The anatomy of a DQG certificate for sextet MoH at 2.9 Å, (7e, 7o)

The bond is stretched from 1.72 to 2.9 Å. H is the Coulomb Hamiltonian of 7 electrons in the 7 natural orbitals of a ⁶A₁ CASSCF/def2-TZVP (core potential on Mo) solution, with 4 inner orbitals (2 a₁, 1 b₁, 1 b₂) kept full. This finite model is defined by its integrals in double precision, and its lower bounds say nothing about the continuum.

Orbitals (C2v labels; main atomic weights):
1 (a₁): σ; H 1s 61%, Mo 5s 31%
2 (a₁): σ on Mo; Mo 4d 85%, Mo 5s 15%
3 (a₁), 4 (a₂): Mo 4dδ
5 (b₁), 6 (b₂): Mo 4dπ
7 (a₁): σ*; Mo 5s 51%, H 1s 39%

The determinant Φ with occupations |2111110⟩ and unpaired spins up lies at −68.0061 hartree. E is H's lowest sextet eigenvalue, in millihartree (mEh) from there, and −E will be called the correlation energy. Which spin and symmetry blocks of the D, Q and G conditions carry the lower bound, and which squares hold its slack?

Energy bounds are rounded outwards (lower ones down, upper ones up). The gaps and percentages that follow come from the printed numbers, except the channels' shares in Φ and Ψ, which are rounded to add up to 100%.

⟨H⟩ is linear in the one- and two-electron density matrices (the moments), so its minimum under conditions that every state obeys is a lower bound, here certified in interval arithmetic. The minimizing moments are called the optimum. With annihilators a, occupations n = a†a and their total N, ⟨B†B⟩ ≥ 0 for any linear combination B of monomials aa (D), a†a† (Q) or a†a (G). For aaa (T1) or a†aa (T2), the three-electron terms cancel in ⟨B†B + BB†⟩ ≥ 0. T2′ is ⟨B†B + CC†⟩ ≥ 0, where C is of type a†aa and B adds single annihilators to it. The moments are averaged over the sextet (Φ's and Ψ's below, too), and obey the sum rules ⟨S²⟩ = 35/4 and ⟨X(N − 7)⟩ = 0 for X = 1 or a†a. So the 7 electrons form 7/2 singlet and 35/2 triplet pairs, as do the 7 holes. The singlet operators are P(p,q) = (a_p↑a_q↓ + a_q↑a_p↓)/√2, P(p,p) = a_p↑a_p↓ and C(p,q) = (a†_p↑a_q↑ + a†_p↓a_q↓)/√2, and the triplets are represented by R(p,q) = a_p↑a_q↑ and M(p,q) = a†_p↑a_q↓. Each condition thus splits into a singlet and a triplet channel, which are matrices with a row for each operator.

Full CI (18 ⁶A₁ functions) gives a state Ψ with the leading weights |2111110⟩ 0.702, |1111111⟩ 0.179, |0111112⟩ 0.118, |0211111⟩ 0.00027 and occupations 1.584, 1.000, 1.000, 1.000, 1.000, 1.000, 0.416. Ψ proves E ≤ −69.0732 and is numerically exact, so a lower bound's gap to that is its own slack. DQG gives E ≥ −75.29 in 0.1 s, a gap of 6.2168 mEh, or 9.0% of the correlation energy.

The multipliers found write H − L = Σ w B†B, with L the bound and w ≥ 0 in mEh, up to the sum rules and the spin average. So in Φ the squares add up to −L = 75.29 mEh. These are the largest, with the leading terms of each normalized B (all such details are uncertified).
block | terms of B that annihilate Φ | its other terms | w | ⟨B†B⟩ in Φ | product
Q singlet A₁ | 0.72 P†(1,7) − 0.62 P†(1,1) + … | −0.28 P†(7,7) + … | 298 | 0.080 | 23.8
G triplet A₁ | 0.89 M(1,7) + 0.19 M(7,7) + … | −0.34 M(7,1) − 0.10 M(2,2) − 0.07 M(5,5) − 0.07 M(6,6) + … | 109 | 0.14 | 15.3
G singlet A₁ | 0.51 C(7,7) − 0.38 C(1,7) − 0.16 C(2,7) + … | 0.54 C(1,1) − 0.24 C(3,3) − 0.24 C(4,4) − 0.23 C(5,5) − 0.23 C(6,6) + … | 390 | 0.035 | 13.7
D singlet A₁ | 0.57 P(1,7) − 0.42 P(7,7) − 0.38 P(2,2) + … | −0.19 P(1,1) − 0.05 P(1,2) | 86.1 | 0.039 | 3.36
That is 75% of the sum.

In Ψ they add up to the gap, and the bound would be exact if every B annihilated Ψ. These are the largest there.
block | terms of B that annihilate Φ | its other terms | w | ⟨B†B⟩ in Ψ | product
G triplet A₁ | 0.89 M(1,7) + 0.19 M(7,7) + … | −0.34 M(7,1) − 0.10 M(2,2) − 0.07 M(5,5) − 0.07 M(6,6) + … | 109 | 0.035 | 3.82
G singlet A₁ | 0.51 C(7,7) − 0.38 C(1,7) − 0.16 C(2,7) + … | 0.54 C(1,1) − 0.24 C(3,3) − 0.24 C(4,4) − 0.23 C(5,5) − 0.23 C(6,6) + … | 390 | 0.00084 | 0.328
G singlet A₁ | −0.42 C(1,2) − 0.37 C(2,7) − 0.08 C(7,7) + … | 0.44 C(3,3) + 0.44 C(4,4) − 0.29 C(5,5) − 0.29 C(6,6) − 0.24 C(7,2) + … | 40.1 | 0.0045 | 0.180
Q singlet A₁ | 0.72 P†(1,7) − 0.62 P†(1,1) + … | −0.28 P†(7,7) + … | 298 | 0.00060 | 0.179
That is 72% of the sum.

Each channel's share of those two sums, over all its squares before rounding, and the bound without it:
channel | rows | in Φ | in Ψ | E ≥ without it | factor on the gap
D singlet | 28 | 12% | 12% | −77.14 | ×1.30
D triplet | 21 | < 1% | < 1% | −75.29 | ×1.00
Q singlet | 28 | 37% | 6% | −78.50 | ×1.52
Q triplet | 21 | < 1% | < 1% | −75.29 | ×1.00
G singlet | 49 | 30% | 21% | −352 | ×45.5
G triplet | 49 | 21% | 61% | −77.11 | ×1.29

Without the G singlet, the optimum violates G, for example on orbitals 5, 6 [Mo 4dπ]. For B = a†₅↑a₆↑, B†B = (1−n₅↑)n₆↑ = n₆↑ − n₅↑n₆↑ has the mean 0.167 in Ψ, but −0.440 in that optimum.

Without the Q singlet, the optimum violates Q, for example on orbitals 1 [σ] and 7 [σ*]. Take B₁ = a†₇↑a†₇↓ and B₂ = a†₁↑a†₁↓.
rounded mean of | Ψ | optimum
B₁†B₁ = (1−n₇↑)(1−n₇↓) = 1 − n₇↑ − n₇↓ + n₇↑n₇↓ | 0.702 | 0.779
B₂†B₂ = (1−n₁↑)(1−n₁↓) = 1 − n₁↑ − n₁↓ + n₁↑n₁↓ | 0.118 | 0.121
B₁†B₂ = a₇↓a₇↑a†₁↑a†₁↓ = a†₁↑a†₁↓a₇↓a₇↑ | −0.288 | −0.356
For B = B₁ + 2B₂, the last column gives ⟨B†B⟩ = 0.779 + 4×0.121 − 4×0.356 = −0.161, against 0.022 in Ψ.

Without the D singlet, the optimum violates D, for example on orbitals 2 [σ on Mo] and 7 [σ*]. Take B₁ = a₇↓a₇↑ and B₂ = a₂↓a₂↑.
rounded mean of | Ψ | optimum
B₁†B₁ = n₇↑n₇↓ | 0.118 | 0.172
B₂†B₂ = n₂↑n₂↓ | 0.000 | 0.007
B₁†B₂ = a†₇↑a†₇↓a₂↓a₂↑ | 0.000 | −0.084
In the last column the cross term's size exceeds the Cauchy–Schwarz limit √(0.172×0.007) = 0.035. For B = B₁ + 2B₂, ⟨B†B⟩ = 0.172 + 4×0.007 − 4×0.084 = −0.136, against 0.118 in Ψ.

Without the G triplet, the optimum violates G, for example on orbitals 1 [σ], 2 [σ on Mo] and 7 [σ*]. Take B₁ = a†₇↑a₁↓, B₂ = a†₂↑a₂↓ and B₃ = a†₁↑a₇↓.
rounded mean of | Ψ | optimum
B₁†B₁ = n₁↓(1−n₇↑) = n₁↓ − n₁↓n₇↑ | 0.762 | 0.825
B₂†B₂ = (1−n₂↑)n₂↓ = n₂↓ − n₂↑n₂↓ | 0.500 | 0.500
B₃†B₃ = (1−n₁↑)n₇↓ = n₇↓ − n₁↑n₇↓ | 0.178 | 0.174
B₁†B₂ = a†₁↓a₇↑a†₂↑a₂↓ = −a†₁↓a†₂↑a₇↑a₂↓ | 0.146 | 0.175
B₁†B₃ = a†₁↓a₇↑a†₁↑a₇↓ = −a†₁↑a†₁↓a₇↓a₇↑ | 0.288 | 0.379
B₂†B₃ = a†₂↓a₂↑a†₁↑a₇↓ = −a†₁↑a†₂↓a₇↓a₂↑ | 0.146 | 0.175
For B = 2B₁ + B₂ − 5B₃, the last column gives ⟨B†B⟩ = 4×0.825 + 0.500 + 25×0.174 + 4×0.175 − 20×0.379 − 10×0.175 = −0.480, against 1.362 in Ψ.

Dropping a single symmetry block of G gives these lower bounds, and factors on the gap.
symmetry | rows | singlet | triplet
A₁ | 19 | −317 (×39.9) | −77.11 (×1.29)
A₂ | 10 | −96.9 (×4.48) | −75.29 (×1.00)
B₁ | 10 | −95.6 (×4.27) | −75.29 (×1.00)
B₂ | 10 | −95.6 (×4.27) | −75.29 (×1.00)

Adding three-index channels to DQG, one at a time:
added | rows | E ≥ | gap closed | seconds
T1 doublet | 112 | −69.1450 | 99% | 0.2
T1 quartet | 35 | −75.28 | 0.2% | 0.1
T2′ doublet | 350 | −69.0775 | 99.9% | 0.8
T2′ quartet | 147 | −72.86 | 39% | 0.2
all four | 644 | −69.0753 | 99.97% | 1.1